Bound states of a network with five attractive vertices and four leads

The wires are EF, EG, JK of length 1; BC, FJ, GJ, KL of length 2; AB, BD, CE, FH, GI of length 3. Half-infinite leads start at H, I, J and K. A continuous ψ has the energy ∫ψ′² + Σαψ(vertex)², with α = −2 at B and C; α = −1 at D, E and I; α = 0 at A, F, G, K and L; α = 1 at H and J. Count the levels λ = −κ² below the continuum, and bound them.

Bounds on λ and κ are rounded outwards (lower ones down, upper ones up), and for the supersolution κ coth κℓ is rounded down and κ/sinh κℓ up. Percentages and factors come from the printed bounds, and are rounded up.

For given vertex values, named after the vertices, the least energy is approached with ψ linear on the wires and nearly constant on the leads:

A²/3 − 5B²/6 − 7C²/6 − 2D²/3 + 4E²/3 + 11F²/6 + 11G²/6 + 4H²/3 − 2I²/3 + 3J² + 3K²/2 + L²/2 − 2AB/3 − BC − 2BD/3 − 2CE/3 − 2EF − 2EG − 2FH/3 − FJ − 2GI/3 − GJ − 2JK − KL
= (1/3)(A − B)² − (2/3)(D + B/2)² − (B + C/2)² − (11/12)(C + 4E/11)² + (4/3)(H − F/4)² − (2/3)(I + G/2)² + (1/2)(L − K)² + (K − J)² + (16/11)(E − 11F/16 − 11G/16)² + (17/16)(F − 11G/17 − 8J/17)² + (59/68)(G − 56J/59)² + (58/59)J².

With four negative squares, there are exactly four negative levels.

Cutting every wire at its midpoint lowers all levels, and forcing ψ = 0 at a vertex's neighbours raises the lowest. Either way, each attractive vertex is left at the centre of a star, whose κ solves one equation.

vertex | cut star | pinned star
B | κ[tanh(κ) + 2 tanh(3κ/2)] = 2, κ ≤ 0.839 | κ[coth(2κ) + 2 coth(3κ)] = 2, κ ≥ 0.605
C | κ[tanh(κ) + tanh(3κ/2)] = 2, κ ≤ 1.142 | κ[coth(2κ) + coth(3κ)] = 2, κ ≥ 0.977
D | κ[tanh(3κ/2)] = 1, κ ≤ 1.082 | κ[coth(3κ)] = 1, κ ≥ 0.994
E | κ[2 tanh(κ/2) + tanh(3κ/2)] = 1, κ ≤ 0.693 | unbound: Σ1/ℓ = 7/3 ≥ 1
I | κ[1 + tanh(3κ/2)] = 1, κ ≤ 0.587 | κ[1 + coth(3κ)] = 1, κ ≥ 0.47

So −1.31 ≤ λ₁ ≤ −0.988.

For given vertex values, the least energy plus κ²∫ψ² is a quadratic form. Its matrix Q has the diagonal α + κ×(leads) + Σκ coth κℓ and the off-diagonals −κ/sinh κℓ. At κ = 1.03, (κ coth κℓ, κ/sinh κℓ) is (1.330, 0.843) for ℓ = 1; (1.064, 0.267) for ℓ = 2; (1.034, 0.094) for ℓ = 3. Rounded down and applied to (1, 7, 21, 20, 2, 1, 1, 1, 1, 1, 1, 1), Q gives

A: 1.034×1 − 0.094×7 = 0.376
B: 1.132×7 − 0.094×(1 + 20) − 0.267×21 = 0.343
C: 0.098×21 − 0.267×7 − 0.094×2 = 0.001
D: 0.034×20 − 0.094×7 = 0.022
E: 2.694×2 − 0.094×21 − 0.843×(1 + 1) = 1.728
F: 3.428×1 − 0.843×2 − 0.094×1 − 0.267×1 = 1.381
G: 3.428×1 − 0.843×2 − 0.094×1 − 0.267×1 = 1.381
H: 3.064×1 − 0.094×1 = 2.97
I: 1.064×1 − 0.094×1 = 0.97
J: 5.488×1 − 0.267×(1 + 1) − 0.843×1 = 4.111
K: 3.424×1 − 0.843×1 − 0.267×1 = 2.314
L: 1.064×1 − 0.267×1 = 0.797

Such a positive vector with no negative row (a supersolution) makes Q positive semidefinite, so λ₁ ≥ −1.0609. In general Q has one negative pivot for each level below −κ². Take the pivots from A to L.

At κ = 1.027 they are 1.03, 1.12, 0.028, 0.0052, 1.28, 2.86, 2.76, 3.06, 1.06, 5.42, 3.29, 1.04, and at 1.026 the negative one is E's −0.45, so −1.0548 ≤ λ₁ ≤ −1.0526.
At κ = 0.991 they are 0.996, 1.01, −0.051, 0.0013, 0.450, 1.71, 0.188, 2.93, 0.931, 3.63, 3.13, 1.00, and at 0.99 the negative ones are C's −0.053 and D's −0.00020, so −0.9821 ≤ λ₂ ≤ −0.9801.
At κ = 0.505 they are 0.556, −0.326, −0.232, 0.121, 1.19, 1.52, 1.13, 2.01, 0.013, 2.02, 1.79, 0.559, and at 0.504 the negative ones are B's −0.33, C's −0.24 and J's −1.0, so −0.2551 ≤ λ₃ ≤ −0.2540.
At κ = 0.489 they are 0.544, −0.366, −0.305, −0.047, 2.90, 1.95, 1.90, 2.00, 0.0031, 2.37, 1.83, 0.550, and at 0.488 the negative ones are B's −0.37, C's −0.31, D's −0.054 and J's −1.7, so −0.23913 ≤ λ₄ ≤ −0.23814.

Against those upper bounds, κ² of the deepest cut stars overstates the binding energies by at most 24%, 20%, a factor of 2.8 and a factor of 2.1, and the supersolution, with κ set just above the numerical ground state's, overstates the first by at most 0.79%.

With R the inverse of the zero-energy form's matrix, changing one α by −1/Rᵥᵥ makes that form singular, and a level passes through zero.

vertex | α | Rᵥᵥ | the count becomes
A | 0 | 109/58 | 5 for α < −58/109 ≈ −0.532
B | −2 | −65/58 | 3 for α ≥ −72/65 ≈ −1.11
C | −2 | −14/29 | 3 for α ≥ 1/14 ≈ 0.0714
D | −1 | −413/232 | 3 for α ≥ −181/413 ≈ −0.438
E | −1 | 4.599 | 5 for α < about −1.22
F | 0 | 76/29 | 5 for α < −29/76 ≈ −0.382
G | 0 | 60/29 | 5 for α < −29/60 ≈ −0.483
H | 1 | 53/58 | 5 for α < −5/53 ≈ −0.0943
I | −1 | −57/58 | 3 for α ≥ 1/57 ≈ 0.0175
J | 1 | 59/58 | 5 for α < 1/59 ≈ 0.0169
K | 0 | 117/58 | 5 for α < −58/117 ≈ −0.496
L | 0 | 233/58 | 5 for α < −58/233 ≈ −0.249